Ising model on the triangular lattice, with J₁, J₂ and J₅

The infinite triangular lattice consists of the integer points (x, y), with metric R² = x² + xy + y². Each site has a spin σ = ±1, and H = Σ J σᵢσⱼ, counting each pair once, with couplings labelled by symmetry class.

class | R² | example | pairs per site
1 | 1 | (0,0) to (1,0) | 3
2 | 3 | (0,0) to (1,1) | 3
5 | 9 | (0,0) to (3,0) | 3

Bound the ground-state energy per site, E₀, for (J₁, J₂, J₅) = (−3, −1, 2), (−3, 1, 1), (2, 2, 1), (4, −1, 1), (−20, 13, 1), (−6, −1, 1), (6, 1, −1) and (4, 4, −3).

With spatial averages C = ⟨σᵢσⱼ⟩, the energy per site is E = 3J₁C₁ + 3J₂C₂ + 3J₅C₅. An inequality that holds in every state of a small cluster can be averaged over all the cluster's symmetry images. That makes it a linear constraint on these moments in any configuration, periodic or not. Below, a, b, c, … are the values on a cluster's sites, in order, and brackets give the classes of their pairs. Each step adds a constraint that the last optimum violates, and minimizes E again. The steps were picked from a wider search, with the final certificate known.

For (−3, −1, 2), E = −9C₁ − 3C₂ + 6C₅. Term by term, E ≥ −18 at the moments (C₁, C₂, C₅) = (1, 1, −1).
On the equilateral triangle a (0,0), b (3,0), c (0,3) [all pairs in class 5], ⟨(a+b+c)²⟩ = 3 + 6C₅ ≥ 1, as the sum is odd, so L₁ = 1 + 3C₅ ≥ 0. It was −2 at the last optimum; now linear programming gives E ≥ −14 at (1, 1, −1/3).
On the triangle a (0,0), b (3,0), c (1,1) [ac, bc in class 2; ab in 5], (a+b−c)² ≥ 1 gives L₂ = 1 − 2C₂ + C₅ ≥ 0. It was −4/3; now E ≥ −12 at (1, 1/3, −1/3).
On (0,0), (1,0), (1,1) [ab, bc in 1; ac in 2], (a−b+c)² ≥ 1 gives L₃ = 1 − 2C₁ + C₂ ≥ 0. It was −2/3; now E ≥ −9 at (2/3, 1/3, −1/3).
On the straight row a (2,0), b (−1,0), c (0,0), d (1,0) [bc, cd, da in 1; ab in 5], one of a ≠ b, b = c, c = d, d = a must fail. Their failure rates obey (1 + C₅)/2 + 3(1 − C₁)/2 ≥ 1, or L₄ = 2 − 3C₁ + C₅ ≥ 0. It was −1/3; now E ≥ −8 at (5/9, 1/3, −1/3).
The certificate is E + 8 = (1/2)L₁ + (3/2)L₂ + 3L₄, in which no term is negative. From above, a search of periodic cells suggests σ = −1 only where x − y ≡ 0, 1, 2, 3, 4, 5 mod 12 (12-site cell). Per cell 8 of 36, 12 of 36 and 24 of 36 pairs are antiparallel, which matches the optimum, so E₀ = −8.
Relative to the ordering energy (a uniformly random configuration’s energy minus this one’s), 8, the gap went 125%, 75%, 50%, 13%, 0, and dropping one constraint reopens it to 13% (L₁), 25% (L₂) or 13% (L₄). For general couplings the multipliers are (2J₁ + 3J₂ + 6J₅)/6 on L₁, −3J₂/2 on L₂ and −J₁ on L₄. Varying J₂ alone, the proof holds for −2 ≤ J₂ ≤ 0. Below −2 the structure is beaten by σ = +1 everywhere, with moments (1, 1, 1). Above 0 it is beaten by σ = −1 only where y ≡ 0, 1, 2 mod 6 (6-site cell), with moments (5/9, 1/9, −1/3).

For (−3, 1, 1), E = −9C₁ + 3C₂ + 3C₅. With L₁ to L₄, E ≥ −17/3 at (5/9, 1/9, −1/3).
The certificate is E + 17/3 = (2/3)L₁ + 3L₃ + L₄. Take σ = −1 only where y ≡ 0, 1, 2 mod 6 (6-site cell). Per cell 4 of 18, 8 of 18 and 12 of 18 pairs are antiparallel, which matches the optimum, so E₀ = −17/3.
Relative to the ordering energy, 17/3, dropping one constraint reopens the gap to 24% (L₁), 59% (L₃) or 5.9% (L₄). As C₁ = 5/9 + (1/9)L₁ − (1/3)L₄, any configuration within ε of E₀ has 5/9 − (1/3)ε ≤ C₁ ≤ 5/9 + (1/6)ε.

For (2, 2, 1), E = 6C₁ + 6C₂ + 3C₅. With L₁ to L₄, E ≥ −13 at (−1, −1, −1/3).
On (2,0), (0,1), (1,2) [all pairs in class 2], (a+b+c)² ≥ 1 gives L₅ = 1 + 3C₂ ≥ 0. It was −2; now E ≥ −9 at (−1, −1/3, −1/3).
On (0,0), (1,0), (0,1) [all pairs in class 1], (a+b+c)² ≥ 1 gives L₆ = 1 + 3C₁ ≥ 0. It was −2; now E ≥ −5 at (−1/3, −1/3, −1/3).
The certificate is E + 5 = L₁ + 2L₅ + 2L₆. Take σ = −1 only where y ≡ 0 mod 2 (2-site cell). Per cell 4 of 6, 4 of 6 and 4 of 6 pairs are antiparallel, which matches the optimum, so E₀ = −5.
Relative to the ordering energy, 5, the gap went 160%, 80%, 0, and dropping one constraint reopens it to 40% (L₁), 80% (L₅) or 80% (L₆). The simpler choice of σ = +1 everywhere has moments (1, 1, 1), so the certificate's nonzero terms are L₁ = 4, L₅ = 4 and L₆ = 4, and it lies 4 + 2·4 + 2·4 = 20 above the lower bound.

For (4, −1, 1), E = 12C₁ − 3C₂ + 3C₅. With L₁ to L₆, E ≥ −6 at (−1/3, 1/3, −1/3).
The certificate is E + 6 = (1/2)L₁ + (3/2)L₂ + 4L₆. Take σ = −1 only where x − y ≡ 0, 1 mod 4 (4-site cell). Per cell 8 of 12, 4 of 12 and 8 of 12 pairs are antiparallel, which matches the optimum, so E₀ = −6.
Relative to the ordering energy, 6, dropping one constraint reopens the gap to 17% (L₁), 33% (L₂) or 133% (L₆). For general couplings the multipliers are (J₂ + 2J₅)/2 on L₁, −3J₂/2 on L₂ and J₁ on L₆. Varying J₂ alone, the proof holds for −2 ≤ J₂ ≤ 0. Below −2 the structure is beaten by σ = −1 only where x − y ≡ 0 mod 3 (3-site √3×√3 cell), with moments (−1/3, 1, 1). Above 0 it is beaten by σ = −1 only where y ≡ 0 mod 2 (2-site cell), with moments (−1/3, −1/3, −1/3).

For (−20, 13, 1), E = −60C₁ + 39C₂ + 3C₅. With L₁ to L₆, E ≥ −34 at (1/3, −1/3, −1/3).
On a (1,−1), b (−1,0), c (0,0), d (1,0), e (2,0), f (0,1), add these lines, whose means follow the arrows:
  −(ac + ad + cf + df) − 2(bc + cd + de) → −10C₁
  2(ab + ae + af + bf + ef) → 10C₂
  2be → 2C₅
Over 2⁶ states the least sum is −6, so L₇ = 3 − 5C₁ + 5C₂ + C₅ ≥ 0. It was −2/3; now E ≥ −32 at (1/3, −1/3, 1/3).
The certificate is E + 32 = (45/2)L₃ + (1/2)L₅ + 3L₇. Take σ = −1 only where y ≡ 0, 1 mod 4 (4-site cell). Per cell 4 of 12, 8 of 12 and 4 of 12 pairs are antiparallel, which matches the optimum, so E₀ = −32.
Relative to the ordering energy, 32, the gap went 6.3%, 0, and dropping one constraint reopens it to 54% (L₃), 1.3% (L₅) or 6.3% (L₇). For general couplings the multipliers are (−3J₁ − 15J₅)/2 on L₃, (J₁ + 2J₂ − 5J₅)/2 on L₅ and 3J₅ on L₇. Varying J₂ alone, the proof holds for J₂ ≥ 25/2.

For (−6, −1, 1), E = −18C₁ − 3C₂ + 3C₅. With L₁ to L₇, E ≥ −18 at (1, 1, 1).
The certificate is E + 18 = (3/2)L₂ + (3/2)L₄ + (27/2)(1 − C₁). Take σ = +1 everywhere. Per cell 0 of 3, 0 of 3 and 0 of 3 pairs are antiparallel, which matches the optimum, so E₀ = −18.
As C₅ = 1 + L₄ − 3(1 − C₁), and C₅ ≤ 1 always, any configuration within ε of E₀ has 1 − (2/9)ε ≤ C₅ ≤ 1.

For (6, 1, −1), E = 18C₁ + 3C₂ − 3C₅. With L₁ to L₇, E ≥ −10 at (−1/3, −1/3, 1).
On a (1,−1), b (−1,0), c (0,0), d (1,0), e (2,0), f (0,1) [ac, ad, bc, cd, cf, de, df in 1; ab, ae, af, bf, ef in 2; bd, ce in a further class 3, with R² = 4; be in 5], ⟨(a−b+c+2d+2e+f)²⟩ = 12 + 22C₁ + 6C₂ − 4C₅, so L₈ = 6 + 11C₁ + 3C₂ − 2C₅ ≥ 0. It was −2/3; now E ≥ −28/3 at (−1/3, −1/9, 1).
On a (0,0), b (1,0), c (2,0), d (3,0), e (0,1), f (1,1), g (1,2) [ab, ae, bc, be, bf, cd, cf, ef, fg in 1; af, ce, cg, df, eg in 2; ac, bd, bg, dg in 3; ag, de in a further class 4, with R² = 7; ad in 5], ⟨(a+b+c−d+e+f+g)²⟩ = 7 + 14C₁ + 6C₂ − 2C₅ ≥ 1, so L₉ = 3 + 7C₁ + 3C₂ − C₅ ≥ 0. It was −2/3; now E ≥ −26/3 at (−1/3, 1/9, 1).
On a cluster of 10 sites, optimized weights (not listed), checked on all 2¹⁰ states, give L₁₀ = 15 + 39C₁ + 9C₂ − 7C₅ ≥ 0. It was −4; now E ≥ −22/3 at (−1/3, 5/9, 1).
The certificate is E + 22/3 = (5/3)L₆ + (1/3)L₁₀ + (2/3)(1 − C₅). Take σ = −1 only at (0,0), (2,0), (1,1), (2,2), with periods (3,0), (0,3) (9-site 3×3 cell). Per cell 18 of 27, 6 of 27 and 0 of 27 pairs are antiparallel, which matches the optimum, so E₀ = −22/3.
Relative to the ordering energy, 22/3, the gap went 36%, 27%, 18%, 0, and dropping one constraint reopens it to 7.0% (L₆) or 18% (L₁₀). The simpler choice of σ = −1 only where y ≡ 0 mod 2 (2-site cell) has moments (−1/3, −1/3, −1/3), so the certificate's nonzero terms are L₁₀ = 4/3 and 1 − C₅ = 4/3, and it lies (1/3)·(4/3) + (2/3)·(4/3) = 4/3 above the lower bound.

For (4, 4, −3), E = 12C₁ + 12C₂ − 9C₅. With L₁ to L₁₀, E ≥ −189/13 at (−5/39, −1/3, 1).
On a cluster of 10 sites, optimized weights (not listed), checked on all 2¹⁰ states, give L₁₁ = 15 + 27C₁ + 9C₂ − 11C₅ ≥ 0. It was −32/13; now E ≥ −121/9 at (−1/27, −1/3, 1).
The certificate is E + 121/9 = (8/3)L₅ + (4/9)L₁₁ + (37/9)(1 − C₅). Take σ = −1 only at (0,0), (2,0), (1,1), (2,1), with periods (3,0), (0,3) (9-site 3×3 cell). Per cell 14 of 27, 18 of 27 and 0 of 27 pairs are antiparallel, which matches the optimum, so E₀ = −121/9.
Relative to the ordering energy, 121/9, the gap went 8.1%, 0, and dropping one constraint reopens it to 22% (L₅) or 8.1% (L₁₁). The simpler choice of σ = −1 only where y ≡ 0 mod 2 (2-site cell) has moments (−1/3, −1/3, −1/3), so the certificate's nonzero terms are L₁₁ = 20/3 and 1 − C₅ = 4/3, and it lies (4/9)·(20/3) + (37/9)·(4/3) = 76/9 above the lower bound.

The searches whose results were kept took 1 s.